Delsarte–Yudin bounds for 38 pure states on ℂP³ with the long-range repulsion −√r

N = 38 pure states of a system with 4 levels act as classical particles. Unit vectors x and y have the distance r = √(1 − |⟨x,y⟩|²). The energy E sums −√r over all 703 pairs, and E₀ is its minimum.

Bounds are rounded outwards (lower ones down, upper ones up). Gaps come from the printed bounds, and shares of the gap are rounded so that they add up.

With t = |⟨x,y⟩|², a pair has f(t) = −(1 − t)^(1/4). The zonal polynomials of ℂP³ are P₁ = (4t − 1)/3, P₂ = (15t² − 10t + 1)/6, P₃ = (56t³ − 63t² + 18t − 1)/10, P₄ = (210t⁴ − 336t³ + 168t² − 28t + 1)/15, … By the addition theorem, each structure factor S_k = 1 + (1/19) Σ_pairs P_k(t) is a sum of squares. For h = Σ c_k P_k,
E = 722 c₀ − 19 h(1) + Σ_pairs (f − h) + 19 Σ_(k≥1) c_k S_k,
so E₀ ≥ 722 c₀ − 19 h(1) if h ≤ f and c₁, c₂, … ≥ 0.

Where should h touch f? The uniform moments are ⟨t^j⟩ = 1/4, 1/10, 1/20, … If S₁ to S_m vanished, a particle's 37 partners would have Σ t^j = 38⟨t^j⟩ − 1 = 17/2, 14/5, 9/10, … up to j = m. Rule m, the Gauss or Radau quadrature for these sums, puts w partners at each root t of a polynomial. As f's derivatives are nonnegative, its Hermite interpolant there is an h ≤ f. Each has c_k ≥ 0, and proves E₀ ≥ 19 Σ w f. The last column is the rule's own 1 + Σ w P_(m+1)(t), which no real configuration can make negative. All entries are calculated from the unrounded t and w.
m | polynomial | t (w) | f(t) | lower bound | S_(m+1)
1 | 74t − 17 | 0.230 (37) | −0.9368 | −658.60 | −2.1
2 | t(85t − 28) | 0 (11.2), 0.329 (25.8) | −1.000, −0.9049 | −656.3893 | 0.13
At m = 3, 165t² − 50t − 1 has a root outside (0, 1). Rule 2 has S₄ = 2.6, S₅ = 0.036, S₆ = 1.2, S₇ = 0.99, S₈ = 1.2, and nothing negative up to k = 14, so by duality those degrees add nothing.

For an explicit h of degree 2, round the nodes to 0, 0.33, 0.33 (doubled where h is tangent). Calculated unrounded and shown to 7 decimals, f's divided differences are
order 0: −1, −0.9047294, −0.9047294
order 1: 0.2886988, 0.3375856
order 2: 0.1481418
h = −1 + 0.2886988t + 0.1481418t(t − 0.33)
= −1 + 0.239812t + 0.1481418t²
= −0.9252328 + 0.2539299 P₁ + 0.0592567 P₂.
Here f − h = t(t − 0.33)² f⁽³⁾(ξ)/6 ≥ 0, h(1) = −0.6120462 and E₀ ≥ −656.390.

The best of 1000 numerical descents has, numerically, 8 kinds of site, with t from 0 to 0.404. Its verified energy gives −656.3893 ≤ E₀ ≤ −656.3354. Random positions average −648.923, so the correlation energy (the amount that the upper bound saves) is 7.412. Relative to the correlation energy, the gap is 31% at degree 1 and 0.73% at 2.

Of the remaining gap of 0.0539, Σ (f − h) supplies 47.4% (all shares are uncertified, and from unrounded values). Here the trial's pairs are assigned to the relaxed optimum's nearest shell in t:
r | partners, relaxed | partners, trial | share of gap
0.819 | 25.8 | 25.58 | 31.0%
1.000 | 11.2 | 11.42 | 16.4%
The S_k supply 52.6%. Forbidding P_k at degree 2 adds the last column to the relative gap. A 0 means zero within the solvers' tolerance.
k | c_k | relaxed S_k | trial S_k | share of gap | loss
1 | 0.254 | 0 | 4.9×10⁻⁵ | 0.4% | 629%
2 | 0.0592 | 0 | 0.025 | 52.2% | 30%

No slack term can exceed the gap, so a ground state has every r ≥ 0.41 (by interval bounds on the last f − h; the trial's least is 0.772) and S₁ ≤ 0.0539/(19c₁) ≤ 0.012.